A quantum dot of 15 unit cubes in two layers

Layer 1:
· A B ·
C D E ·
F G H ·

Layer 2:
· · I ·
J K L M
N O · ·

Layers are stacked along z, with x to the right and y up the page. Bound the lowest eigenvalue λ of the continuum −∇² in the union of A to O, with ψ = 0 on its surface. Which shared faces matter most to the lower bound?

Bounds are rounded outwards (lower ones down, upper ones up). Gaps and losses come from the printed bounds.

Enlarging the dot lowers λ, so the enclosing 4×3×2 box gives λ ≥ π²(1/16 + 1/9 + 1/4) ≥ 4.180. The ball of the same volume 15, with a radius just under 1.5300, lies lower too (Faber–Krahn), so λ ≥ π²/1.5300² ≥ 4.216. Along a wall-to-wall chord of length ℓ, the kinetic energy is at least π²/ℓ² per unit probability. Summed over the axis-parallel chords through a point, 1/ℓ² is 1/9 + 1/9 + 1/4 = 17/36 in D, E and G; 1/16 + 1/4 + 1/4 = 9/16 in J, K and L; 1/9 + 1/4 + 1/4 = 11/18 in B, C and F; 1/4 + 1/4 + 1/4 = 3/4 in N and O; 1/9 + 1/9 + 1 = 11/9 in H; 1/9 + 1/4 + 1 = 49/36 in A; and no less in I and M. So λ ≥ 17π²/36 ≥ 4.660.

A plane section, which costs at least its own lowest level (certified separately), can replace two of the chords. Each cube then pays for its section and for the chord normal to it.

normal | sections and their lower bounds | a cheapest cube | λ ≥
x | ADGKO, BEHIL 4.69; CFJN 4.93; M 19.73 | K: 4.69 + π²/16 | 5.30
y | CDEJKLM 3.49; FGHNO 4.69; ABI 9.58 | D: 3.49 + π²/9 | 4.58
z | ABCDEFGH 2.72; IJKLMNO 4.65 | B: 2.72 + π²/4 | 5.18

The inscribed 2×2×2 box CDFGJKNO gives λ ≤ 3π²/4 ≤ 7.403. A better trial state mixes the normalized ground states of three boxes, each extended by zero: u₁ on CDFGJKNO (2×2×2, level 7.403), u₂ on ABDEGH (2×3×1, level 13.44) and u₃ on CDEJKL (3×1×2, level 13.44). Where they overlap, (∫uᵢuⱼ, ∫∇uᵢ·∇uⱼ) is (0.154, 0.170) for u₁u₂; (0.486, 2.94) for u₁u₃; (0.348, 1.63) for u₂u₃. These are rounded to the safe side, and ψ = 10u₁ + 2u₂ + u₃ has ∫ψ² ≥ 122.272 and ∫|∇ψ|² ≤ 879.62, so λ ≤ 7.194.

Hersch's method gives each shared face its own number p, and adds p∫ψ² over that face to the energy on one side and −p∫ψ² on the other, which changes nothing in total. Each cube then separates into intervals with these Robin coefficients at their ends (∞ at walls), and λ is at least the lowest cube's level. The table gives each interval's two coefficients and its ground state, with rounded constants and coordinates measured within the cube, and adds up the exact levels, each rounded down.

cube | x ends: ground state | y | z | level ≥
A | (∞, −0.2): sin(1.43x) | (−2.4, ∞): sinh(2.36(1−y)) | (∞, ∞): sin(πz) | 2.05 − 5.56 + 9.86 = 6.35
B | (0.2, ∞): sin(1.69(1−x)) | (−1.1, ∞): sinh(0.553(1−y)) | (∞, 0.8): sin(1.96z) | 2.85 − 0.31 + 3.83 = 6.37
C | (∞, −0.6): sin(1.05x) | (0.1, ∞): sin(1.63(1−y)) | (∞, 0): sin(πz/2) | 1.10 + 2.66 + 2.46 = 6.22
D | (0.6, 0.7): cos(1.08x − 0.51) | (0.3, 2.4): sin(1.30(1−y) + 0.50) | (∞, 0.5): sin(1.84z) | 1.16 + 1.69 + 3.37 = 6.22
E | (−0.7, ∞): sin(0.921(1−x)) | (1.3, 1.1): cos(1.41y − 0.75) | (∞, 0.6): sin(1.88z) | 0.84 + 1.98 + 3.53 = 6.35
F | (∞, −0.4): sin(1.26x) | (∞, −0.1): sin(1.50y) | (∞, 0): sin(πz/2) | 1.59 + 2.26 + 2.46 = 6.31
G | (0.4, 1.7): cos(1.25x − 0.31) | (∞, −0.3): sin(1.35y) | (∞, 0.2): sin(1.69z) | 1.55 + 1.82 + 2.85 = 6.22
H | (−1.7, ∞): sinh(1.55(1−x)) | (∞, −1.3): sinh(0.978y) | (∞, ∞): sin(πz) | −2.42 − 0.96 + 9.86 = 6.48
I | (∞, ∞): sin(πx) | (−2.1, ∞): sinh(2.03(1−y)) | (−0.8, ∞): sin(0.759(1−z)) | 9.86 − 4.12 + 0.57 = 6.31
J | (∞, −0.5): sin(1.17x) | (0, ∞): cos(πy/2) | (0, ∞): cos(πz/2) | 1.35 + 2.46 + 2.46 = 6.27
K | (0.5, 0.8): cos(1.08x − 0.44) | (0.7, ∞): sin(1.92(1−y)) | (−0.5, ∞): sin(1.17(1−z)) | 1.15 + 3.68 + 1.35 = 6.18
L | (−0.8, 3.6): sinh(0.204(1−x) + 0.057) | (∞, 2.1): sin(2.31y) | (−0.6, ∞): sin(1.05(1−z)) | −0.05 + 5.33 + 1.10 = 6.38
M | (−3.6, ∞): sinh(3.59(1−x)) | (∞, ∞): sin(πy) | (∞, ∞): sin(πz) | −12.93 + 9.86 + 9.86 = 6.79
N | (∞, −0.5): sin(1.17x) | (∞, 0): sin(πy/2) | (0, ∞): cos(πz/2) | 1.35 + 2.46 + 2.46 = 6.27
O | (0.5, ∞): sin(1.84(1−x)) | (∞, −0.7): sin(0.921y) | (−0.2, ∞): sin(1.43(1−z)) | 3.37 + 0.84 + 2.05 = 6.26

Hence λ ≥ 6.18, set by K, which beats the planes' 5.30. Subdividing tightens this. Each row below uses the optimal p on its grid for the lower bound, and Rayleigh–Ritz with piecewise triquadratic functions for the upper one. Graded parts grow as 1:3:5 from both ends.

parts per side | numbers p | functions | lower | upper | gap/upper | time
1 | 23 | 49 | 6.27 | 6.87 | 8.7% | 10 ms
2 equal | 272 | 643 | 6.46 | 6.77 | 4.6% | 60 ms
4 equal | 2528 | 6343 | 6.59 | 6.74 | 2.2% | 0.6 s
4 graded | 2528 | 6343 | 6.628 | 6.725 | 1.4% | 0.6 s
6 graded | 8928 | 22859 | 6.670 | 6.719 | 0.73% | 6.7 s

The undivided cubes give 6.274 with optimal p. Here one face at a time is held at p = 0, a plain Neumann cut, and the others are re-optimized.

face | size of its best p | λ ≥ | loss
A–D | 2.43 | 5.930 | 0.344
I–L | 2.12 | 6.130 | 0.144
G–H | 1.76 | 6.142 | 0.132
D–E | 0.71 | 6.177 | 0.097
K–O | 0.63 | 6.179 | 0.095
C–D | 0.69 | 6.189 | 0.085
K–L | 0.90 | 6.192 | 0.082
D–K | 0.43 | 6.193 | 0.081
E–H | 1.30 | 6.212 | 0.062
B–E | 1.11 | 6.221 | 0.053
L–M | 3.67 | 6.225 | 0.049
N–O | 0.52 | 6.237 | 0.037
D–G | 0.35 | 6.238 | 0.036
E–L | 0.56 | 6.240 | 0.034

No other face costs more than the last row. The largest p, 3.67 at L–M, isn't the most needed: its two cubes hold 1.7% of the best trial state, and those of A–D hold 21%.